Ground-state bootstrap of three planar rotors with nematic coupling

The angles φⱼ have period 2π, and nⱼ = −i ∂/∂φⱼ has no cut-off. H = n₁² + n₂² + 0.5n₃² + V, with
  V = 4 cos 3φ₁ + 4 cos 3φ₂ + 4 cos 3φ₃ − 3 cos(2φ₁ − 2φ₃) − 3 cos(2φ₁ − 2φ₂).
Bound the ground energy E₀ on both sides.

Bounds are rounded outwards (lower ones down, upper ones up). Gaps and growth factors come from the printed numbers.

The ground state is invariant under (φ₁, φ₂, φ₃) → (−φ₁, −φ₂, −φ₃). For an angle θ, write i[H, θ] = 2κm with [θ, m] = i, and V′ = i[m, V]. The stationarity of m sin tθ is the recursion 2κt⟨m cos tθ m⟩ = ⟨V′ sin tθ⟩ − ½κt³⟨cos tθ⟩. For instance, at t = 1:
  θ = 3φ₁: κ = 9, m = (1/3)n₁, V′ = −4 sin 3φ₁ + 2 sin(2φ₁ − 2φ₃) + 2 sin(2φ₁ − 2φ₂)
    ⟨m cos θ m⟩ = (−4 − 9⟨cos 3φ₁⟩ + 2⟨cos(φ₁ + 2φ₂)⟩ + 2⟨cos(φ₁ + 2φ₃)⟩ + 4⟨cos 6φ₁⟩ − 2⟨cos(5φ₁ − 2φ₃)⟩ − 2⟨cos(5φ₁ − 2φ₂)⟩)/36
  θ = 2φ₁ − 2φ₃: κ = 6, m = (2n₁ − n₃)/6, V′ = −4 sin 3φ₁ + 2 sin 3φ₃ + 3 sin(2φ₁ − 2φ₃) + 2 sin(2φ₁ − 2φ₂)
    ⟨m cos θ m⟩ = (3 − 2⟨cos(2φ₁ + φ₃)⟩ − 4⟨cos(φ₁ + 2φ₃)⟩ − 6⟨cos(2φ₁ − 2φ₃)⟩ + 2⟨cos(2φ₂ − 2φ₃)⟩ + 4⟨cos(5φ₁ − 2φ₃)⟩ + 2⟨cos(2φ₁ − 5φ₃)⟩ − 3⟨cos(4φ₁ − 4φ₃)⟩ − 2⟨cos(4φ₁ − 2φ₂ − 2φ₃)⟩)/24
  θ = 2φ₁ − 2φ₂: κ = 8, m = 0.25n₁ − 0.25n₂, V′ = −3 sin 3φ₁ + 3 sin 3φ₂ + 1.5 sin(2φ₁ − 2φ₃) + 3 sin(2φ₁ − 2φ₂)
    ⟨m cos θ m⟩ = (6 − 6⟨cos(2φ₁ + φ₂)⟩ − 6⟨cos(φ₁ + 2φ₂)⟩ − 16⟨cos(2φ₁ − 2φ₂)⟩ + 3⟨cos(2φ₂ − 2φ₃)⟩ + 6⟨cos(5φ₁ − 2φ₂)⟩ + 6⟨cos(2φ₁ − 5φ₂)⟩ − 3⟨cos(4φ₁ − 2φ₂ − 2φ₃)⟩ − 6⟨cos(4φ₁ − 4φ₂)⟩)/64

For a real periodic F, H is the local energy ε = (H exp F)/exp F plus a positive form in the operators ∂ⱼ − ∂ⱼF. Take
  F = −0.33 cos 3φ₁ − 0.36 cos 3φ₂ − 0.52 cos 3φ₃ + 0.19 cos(2φ₁ − 2φ₃) + 0.15 cos(2φ₁ − 2φ₂)
  ∂₁F = 0.99 sin 3φ₁ − 0.38 sin(2φ₁ − 2φ₃) − 0.3 sin(2φ₁ − 2φ₂)
  ∂₂F = 1.08 sin 3φ₂ + 0.3 sin(2φ₁ − 2φ₂)
  ∂₃F = 1.56 sin 3φ₃ + 0.38 sin(2φ₁ − 2φ₃)
  ε = −1.87995 + 1.03 cos 3φ₁ + 0.324 cos(2φ₁ + φ₂) + 0.2964 cos(2φ₁ + φ₃) + 0.297 cos(φ₁ + 2φ₂) + 0.3762 cos(φ₁ + 2φ₃) + 0.76 cos 3φ₂ + 1.66 cos 3φ₃ − 1.86 cos(2φ₁ − 2φ₃) − 1.8 cos(2φ₁ − 2φ₂) − 0.114 cos(2φ₂ − 2φ₃) + 0.49005 cos 6φ₁ + 0.5832 cos 6φ₂ + 0.6084 cos 6φ₃ − 0.3762 cos(5φ₁ − 2φ₃) − 0.297 cos(5φ₁ − 2φ₂) − 0.2964 cos(2φ₁ − 5φ₃) − 0.324 cos(2φ₁ − 5φ₂) + 0.1083 cos(4φ₁ − 4φ₃) + 0.114 cos(4φ₁ − 2φ₂ − 2φ₃) + 0.09 cos(4φ₁ − 4φ₂)
A sum of squares proves ε ≥ −8.1, so E₀ ≥ −8.1.

At level L, an operator O combines products of up to L of V's exponentials, and of up to L − 1 with one nⱼ. Every state has ⟨O†O⟩ ≥ 0, and the ground state is stationary and has ⟨O†[H, O]⟩ ≥ 0 too. The least and greatest ⟨H⟩ that they allow bound E₀, by exactly checked semidefinite duals. The gap is from the lower bound to the best trial energy, relative to the energy gained from V, −E₀ ≈ 5.82.

L | operators | lower, from ⟨O†O⟩ alone | lower | upper | gap | seconds
1 | 14 | −7.96 | −7.28 | none | 0.25 | 0.1
2 | 94 | −5.99 | −5.92 | 1.52 | 0.019 | 88

Trial states give E₀ ≤ −5.70 (a product state) and E₀ ≤ −5.81 (all |nⱼ| ≤ 13). With constraints left out at level 2:

restriction | lower | distance from the best trial energy grows by
no new operator uses 3φ₁ | −6.05 | ×2.2
no new operator uses 3φ₂ | −6.09 | ×2.5
no new operator uses 3φ₃ | −6.05 | ×2.2

The constraints bound other means too. The last two columns are uncertified.

mean of | certified at level 2, with ⟨H⟩ ≤ the trial energy | an optimum of ⟨O†O⟩ ≥ 0 at level 1 | product state
cos(2φ₁ − 2φ₂) | [0.53, 0.64] | 0.64 | 0.59
cos(2φ₁ − 2φ₃) | [0.618, 0.693] | 0.68 | 0.66

The harmonic approximation min V + ½Σω, with min V ≈ −18 and ω ≈ 6.60, 9.12, 11.71, gives −4.285, which is provably too high.